Which of P, Q, G, T1 and T2 are needed: 6 electrons in 6 orbitals of piperidine with its C6–H16 and C6–H17 bonds stretched to 2.40 Å

Piperidine (C₅H₁₁N, SMILES C1CCNCC1, with its heavy atoms numbered from the left), with its C6–H16 and C6–H17 bonds stretched from 1.09 to 2.40 Å. Bond lengths in Å: C5–C6 1.53. We keep 6 electrons in 6 delocalized RHF/6-31G orbitals, named by their main parts, and freeze the other 42. Filled in the mean field: 1 = σ(C5–C6), 2 = σ(C6–H17) + σ(C6–H16), 3 = σ(C6–H17) − σ(C6–H16). Empty: 4 = σ*(H16–C6–H17), 5 = σ*(C6–H16), 6 = σ*(C5–C6).

H = Σ h_pq E_pq + ½ Σ (pq|rs)(E_pq E_rs − δ_qr E_ps), where E_pq = a_p†a_q + b_p†b_q, and a and b annihilate up and down electrons. Our bounds are for this finite model, defined by these rounded integrals, with h_pq = h_qp, (pq|rs) = (qp|rs) = (rs|pq) and all others zero. Repulsion integrals under 15 were replaced by their mean field. All energies are in millihartree.
h11 = −2699, h22 = −1957, h33 = −1684, h44 = −1751, h55 = −1948, h66 = −1674, h12 = 6, h14 = 55, h16 = 214, h24 = 393, h26 = −5, h35 = 330, h46 = −9
(11|11) = 680, (11|22) = 354, (11|33) = 267, (11|44) = 330, (11|55) = 437, (11|66) = 611, (22|22) = 367, (22|33) = 305, (22|44) = 360, (22|55) = 368, (22|66) = 338, (33|33) = 316, (33|44) = 321, (33|55) = 318, (33|66) = 252, (44|44) = 378, (44|55) = 363, (44|66) = 314, (55|55) = 470, (55|66) = 414, (66|66) = 609
(12|12) = 34, (14|14) = 25, (15|15) = 39, (16|16) = 137, (23|23) = 84, (24|24) = 122, (25|25) = 34, (26|26) = 28, (34|34) = 94, (35|35) = 91, (45|45) = 64, (46|46) = 20, (56|56) = 23
(11|12) = −45, (11|16) = −38, (11|24) = −135, (11|26) = −22, (11|35) = −122, (11|46) = 26, (22|12) = 22, (22|14) = −27, (22|16) = −52, (22|24) = −73, (22|26) = 22, (22|35) = −44, (22|46) = −15, (33|12) = 16, (33|16) = −35, (44|12) = 25, (44|14) = −28, (44|16) = −55, (44|24) = −40, (44|26) = 17, (55|14) = −24, (55|16) = −94, (55|24) = −95, (55|26) = 24, (55|35) = −97, (55|46) = −15, (66|12) = −50, (66|24) = −129, (66|26) = −17, (66|35) = −113, (66|46) = 19
(12|14) = −26, (12|16) = −27, (13|15) = −21, (13|23) = 17, (13|45) = 15, (14|16) = 28, (14|24) = 22, (15|23) = −15, (15|45) = −16, (15|56) = −26, (16|24) = 37, (16|26) = −38, (16|35) = 38, (16|46) = 23, (23|25) = 21, (23|34) = 75, (23|45) = 69, (24|26) = −15, (24|35) = 89, (25|34) = 46, (26|46) = −22, (34|45) = 59

We want the energy E of the lowest singlet to within 1.5. In which order should the standard conditions be added, and which make others redundant? The variational 2-RDM (two-electron reduced density matrix) lower bound, or bootstrap, is a semidefinite program. Its unknowns are the one- and two-body moments (expectation values), and it minimizes ⟨H⟩ under conditions that the true state meets. The moments that it finds, the minimizer, need not be those of any state. They can be taken real, and averaged over spin rotations and the changes of orbitals' signs that leave H unchanged. They obey the sum rules ⟨N⟩ = 6, ⟨E_pq N⟩ = 6⟨E_pq⟩ and ⟨S²⟩ = 0, with ⟨b_p†a_q S₊⟩ = 0 since S₊ = Σ a_p†b_p annihilates a singlet. The usual conditions are ⟨O†O⟩ ≥ 0 for every O that removes two electrons (the P condition), adds two (Q) or moves one (G), and each splits into a singlet and a triplet block by the spin of O. We start with P alone. We leave aside doublet T2, which is by far the largest block. At each step we try several further conditions, and keep the cheapest that meets the target, or else the cheapest that gains at least three quarters as much as the best.

For orbital 1, say, α1 = a1†a1, β1 = b1†b1, α1′ = 1 − α1, n1 = E11, m1 = 2 − n1, S1 is its spin, and z1, s1 and d1 project on zero, single and double occupation. A configuration lists the number of electrons in each orbital. The upper bound comes from a trial state, here the lowest singlet eigenvector, at −7991.331. Its main configurations, with their weights rounded down, are 222000 73.7%, 211110 10.2%, 202200 5.0%, 220200 3.3%, 220020 2.5%, 221010 1.6%. Numbers are computed in floating point unless they are called proved. Proved bounds are rounded outwards. Unproved energies and gains can be off by 1 in their last digit, as we round them so that they add up. Working uses the printed numbers, an expectation value given without working uses the unrounded moments, and a 0 may be a small number rounded.

Step 1. P alone gives −9570.405, which leaves a gap of 1579.074. We show a few of the moments, rounded, in units of 10⁻³. We mostly pick ones that differ a lot from the trial state's, or that a test below depends on.
moment | meaning | trial state | minimizer
m1 | holes in σ(C5–C6) | 19 | −878
m2 | holes in orbital 2 | 253 | 969
z1 | σ(C5–C6) empty | 6 | −1808
S1·S2 | spin correlation of σ(C5–C6) and orbital 2 | −2 | −620
S1·S3 | spin correlation of σ(C5–C6) and orbital 3 | −1 | −898
E42 | an electron from orbital 2 to σ*(H16–C6–H17) | 48 | 743
E53 | an electron from orbital 3 to σ*(C6–H16) | −143 | 459
Against the trial state, the minimizer changes the terms of H that move no electrons by −943.40. Among the others, it saves most on moving an electron from orbital 2 to σ*(H16–C6–H17) (−343.04), then an electron from orbital 3 to σ*(C6–H16) (−244.78).

To find the numbered tests, we scan thousands of simple inequalities at the minimizer, and pick a few that it breaks, favouring short ones with a large estimated gain.

(1) This tests a diagonal element of Q on σ(C5–C6), with u = a1†b1†.
⟨u†u⟩ = ⟨α1′β1′⟩ = ⟨z1⟩ = −1808, which is impossible. The trial state gives 6.4.

(2) X = n6 − m1, the electrons in σ(C5–C6) and σ*(C5–C6) less 2, takes integer values, so X² ≥ X.
⟨X⟩ = ⟨n6 − m1⟩ = 50 − (−878) = 928
⟨X²⟩ = ⟨m1 + n6 + 2 z1 + 2 d6 − 2 m1n6⟩ = −878 + 50 + 2(−1808) + 2(1) − 2(99) = −4640
⟨½X(X − 1)⟩ = ½(−4640) − ½(928) = −2784, which is impossible. The trial state gives 4.7.

Erdahl's T1 condition is ⟨O†O + OO†⟩ ≥ 0 for any sum O of products of three annihilators. The three-body terms cancel. T2 is like T1, but for products of a creator followed by two annihilators. Doublet or quartet limits O to that spin.
A condition's cost is its number of Lagrange multipliers: one for an equation or inequality, and r(r + 1)/2 for each spin block with r rows, which makes 2034 for P, Q and G. Its least eigenvalue is that of its matrix at the current minimizer, in the moments' units, with a row for each distinct product of operators. Its gain is the rise in the bound when we add it and solve again.
condition | cost | least eigenvalue | gain
singlet Q | 231 | −1926 | 1165.882
triplet Q | 120 | −496 | 666.030
singlet G | 666 | −4082 | 1547.033
triplet G | 666 | −1565 | 1256.130
doublet T1 | 2485 | −1956 | 1460.723
quartet T1 | 210 | −499 | 600.536
quartet T2 | 4095 | −2921 | 1422.158
We keep singlet Q, and the gap falls to 413.192.

Step 2.
moment | meaning | trial state | minimizer
m1n5 | holes in σ(C5–C6) times electrons in σ*(C6–H16) | 8 | 1515
S1·S5 | spin correlation of σ(C5–C6) and σ*(C6–H16) | 0 | −356
S2·S5 | spin correlation of orbital 2 and σ*(C6–H16) | 2 | −868
S3·S4 | spin correlation of orbital 3 and σ*(H16–C6–H17) | 2 | −795
E53E24 | electrons from orbital 3 to σ*(C6–H16) and from σ*(H16–C6–H17) to orbital 2 | 116 | −1106

(3) This tests the spins and occupations of σ(C5–C6) and σ*(C6–H16) with the Q operators u = a1†b5† and v = b1†a5†.
⟨u†u⟩ = ⟨α1′β5′⟩ = ⟨½ m1 − ¼ m1n5 − ⅓ S1·S5⟩ = ½(144) − ¼(1515) − ⅓(−356) ≈ −188, which is already impossible
⟨v†v⟩ = ⟨β1′α5′⟩ = ⟨½ m1 − ¼ m1n5 − ⅓ S1·S5⟩ = ½(144) − ¼(1515) − ⅓(−356) ≈ −188, which is already impossible
⟨u†v⟩ = ⟨−a1†b5†b1a5⟩ = ⟨⅔ S1·S5⟩ = ⅔(−356) ≈ −237
For O = u + v, ⟨O†O⟩ = −188 + (−188) + 2(−237) = −850, which is impossible. The trial state gives 15.2.

(4) W = 3 S1·S5 + 2 S1·S3 vanishes unless σ(C5–C6) has an unpaired electron. If only orbital 5 has one too, W ≥ −9/4, and if only 3 has, W ≥ −3/2. If both have, W is 5/4 in the quartet and −5/4 ± ½√7 in the doublets. So, rounding down, W ≥ −(21/8) s1.
⟨(21/8) s1 + 3 S1·S5 + 2 S1·S3⟩ = (21/8)(72) + 3(−356) + 2(−386) = −1651, which is impossible. The trial state gives 15.

condition | cost | least eigenvalue | gain
triplet Q | 120 | −430 | 110.952
singlet G | 666 | −1441 | 395.672
triplet G | 666 | −517 | 177.385
doublet T1 | 2485 | −701 | 395.050
quartet T1 | 210 | −498 | 203.556
quartet T2 | 4095 | −929 | 388.884
We keep singlet G, and the gap falls to 17.520.

Step 3.
moment | meaning | trial state | minimizer
z2 | orbital 2 empty | 72 | 85
m2n4 | holes in orbital 2 times electrons in σ*(H16–C6–H17) | 382 | 453
m2n6 | holes in orbital 2 times electrons in σ*(C5–C6) | 10 | 50
n4n6 | electrons in σ*(H16–C6–H17) times electrons in σ*(C5–C6) | 8 | 47
E42E53 | electrons from orbital 2 to σ*(H16–C6–H17) and from orbital 3 to σ*(C6–H16) | −308 | −379
With K = n4 + n5 + n6 electrons excited, ⟨K(K − 1)⟩/⟨K⟩ would be 1 for double excitations alone. It is 1.19 in the trial state and 1.56 in the minimizer, whose excitations come in larger bunches.

(5) This tests a diagonal element of T1 on orbitals 2, 3 and 4, with u = a2a3b4, writing (u,v) for ⟨u†v + vu†⟩.
(u,u) = ⟨α2α3β4 + α2′α3′β4′⟩ = ⟨½ n4 + ¼ m2m3 − ¼ m2n4 − ¼ m3n4 + ⅓ S2·S3 − ⅓ S2·S4 − ⅓ S3·S4⟩ = ½(321) + ¼(196) − ¼(453) − ¼(293) + ⅓(−88) − ⅓(1) − ⅓(9) ≈ −9.7, which is impossible. The trial state gives 2.9.

(6) X = α2′ + α3′ − β2′ takes integer values, so X(X − 1) ≥ 0.
⟨½X(X − 1)⟩ = ⟨β2′ − α2′β2′ + α2′α3′ − β2′α3′⟩ = 134 − 85 + 20 − 78 = −9, which is impossible. The trial state gives 2.9.

condition | cost | least eigenvalue | gain
triplet Q | 120 | −4.0 | 0.406
triplet G | 666 | −23 | 3.868
doublet T1 | 2485 | −36 | 13.885
quartet T1 | 210 | −7.1 | 2.368
quartet T2 | 4095 | −35 | 13.671
The last addition has cut the gain of triplet Q from 110.952 to 0.406. We keep doublet T1, and the gap falls to 3.635.

Step 4. The unit is now 10⁻⁴.
moment | meaning | trial state | minimizer
m2m3 | holes in orbital 2 times holes in orbital 3 | 1586 | 1395
S2·S3 | spin correlation of orbital 2 and orbital 3 | −778 | −840
S4·S5 | spin correlation of σ*(H16–C6–H17) and σ*(C6–H16) | −780 | −851
E32E54 | electrons from orbital 2 to orbital 3 and from σ*(H16–C6–H17) to σ*(C6–H16) | −1536 | −1622
E42E53 | electrons from orbital 2 to σ*(H16–C6–H17) and from orbital 3 to σ*(C6–H16) | −3085 | −3238
Against the trial state, the minimizer changes the terms of H that move no electrons by +7.24. Among the others, it saves most on moving two electrons from orbitals 2 and 3 to σ*(H16–C6–H17) and σ*(C6–H16) (−1.38), then two electrons from orbital 2 and σ*(H16–C6–H17) to orbital 3 and σ*(C6–H16) (−1.19), then two electrons from σ(C5–C6) and orbital 3 to σ*(C6–H16) and σ*(C5–C6) (−1.07).

condition | cost | least eigenvalue | gain
triplet Q | 120 | 3.4 | 0.000
triplet G | 666 | −9.5 | 0.168
quartet T1 | 210 | −5.7 | 0.051
quartet T2 | 4095 | −18 | 0.635
We keep quartet T2, and the gap falls to 3.000.

In one more step we solve with 3 conditions, but the one that we would keep narrows the gap by only 3%. We stop without it.

The bound falls short of the target.

T2′ extends T2 by letting each of its two squares add its own single annihilators, on any of the same orbitals, to O.
We are left with singlet P, triplet P, singlet Q, singlet G, doublet T1 and quartet T2, which cost 7828 and leave 3.000. For comparison, P, Q and G leave 13.566, and all nine blocks leave 2.907. Adding all of T2′ to those, at a cost of 30201, would leave 0.678.

For the conditions that we kept, the Lagrange multipliers write H as a constant plus terms with nonnegative expectation values (a sum-of-squares certificate, too long to print). Rounding them and the trial state, checking in exact arithmetic and rounding the result outwards proves −7994.332 ≤ E ≤ −7991.330.
Evaluating the certificate in the trial state shows where the remaining gap is, rounded so as to add up: 0.247 in singlet P, 0.382 in singlet Q, 0.584 in singlet G, 0.919 in doublet T1 and 0.868 in quartet T2. The other condition has under 0.001.